Is there a gap in a qutrit chain with the moves 01 ↔ 10 and 02 ↔ 20?

Each site of an infinite chain has the states |0⟩, |1⟩, |2⟩, and H = Σhᵢ, where hᵢ acts on 2 consecutive sites as P₁ + P₂ + 2P₃, with orthogonal projectors on
P₁: 3|01⟩ + 2|10⟩
P₂: 2|02⟩ + 3|20⟩
P₃: the span of |12⟩, |22⟩
Bound Δ, the infimum of the positive spectrum over all finite defects and domain walls between zero-energy states.

All bounds are rounded outwards (lower ones down, upper ones up).

The moves conserve the counts N(1) and N(2). Up to period 3, the repeating patterns on which no term acts are 0 and 1.

Upper bounds. H maps a finite defect in such patterns only to other shapes and positions of it, and any positive level among these is at least Δ (z is the Bloch phase per step, tried at ±1). A search of hundreds of defects for low levels gave these examples:
- …000 1 000… only hops, in steps of 1. On it 13H = 13 + 6z + 6z⁻¹. At z = −1 this is 1/13.
- …000 211 000… reaches more than 1000 shapes. Keeping 3, 10, 40, 200, 1000 of them, always adding the narrowest neighbour (widths up to 4, 6, 11, 22, 47), and minimizing ⟨H²⟩/⟨H⟩, which ignores zero modes, gives Δ ≤ 0.550, 0.328, 0.0577, 0.0141, 0.0140, the last at z = −1.

On 3 sites, h₁+h₂ splits the strings on which it acts into connected classes:
001 010 100 (and 2 more with this spectrum): [[9,6,0], [6,13,6], [0,6,4]]/13, eigenvalues 0, 7/13, 19/13
012 102 120: [[35,6,0], [6,8,6], [0,6,35]]/13, characteristic polynomial (13x − 35)(13x² − 43x + 16), eigenvalues (43 − 3√113)/26, 35/13, (43 + 3√113)/26
021 201 210: [[4,6,0], [6,18,6], [0,6,4]]/13, eigenvalues 0, 4/13, 22/13
022 202 220: [[30,6,0], [6,13,6], [0,6,35]]/13, characteristic polynomial 169x³ − 1014x² + 1823x − 870, eigenvalues 0.753, 2.41, 2.84
112 (and 3 more with this spectrum): 2
122 (and 1 more with this spectrum): 4

Lower bounds. Let εₘ be the least nonzero level of m consecutive terms with open ends. Terms more than 1 apart commute, so their products are ≥ 0, and ‖h‖ ≤ 2. Squaring the block and adding its translates, as Knabe did, then gives Δ ≥ (mεₘ − 2)/(m − 1), which no length below makes positive. A semidefinite program also looks for a γ for which H² − γH splits into positive m-term pieces and positive distant products, so Δ ≥ γ.
m | largest matrix | εₘ ≥ | in the class of | unknowns in the program | γ | seconds
2 | 3 | 4/13 | 021 | 4 | fails (≈ −0.49) | 0.03
3 | 6 | 0.1586 | 0012 | 30 | fails (≈ −0.20) | 0.06
4 | 10 | 0.0683 | 00012 | 170 | fails (≈ −0.094) | 0.1
5 | 20 | 0.0317 | 000012 | 900 | fails (≈ −0.049) | 0.8
6 | 35 | 0.0153 | 0000012 | 4732 | fails (≈ −0.028) | 31
7 | 70 | 0.00758 | 00000012 | – | not run | 0.4

So Δ ≤ 0.0140, and none of these lower bounds is positive.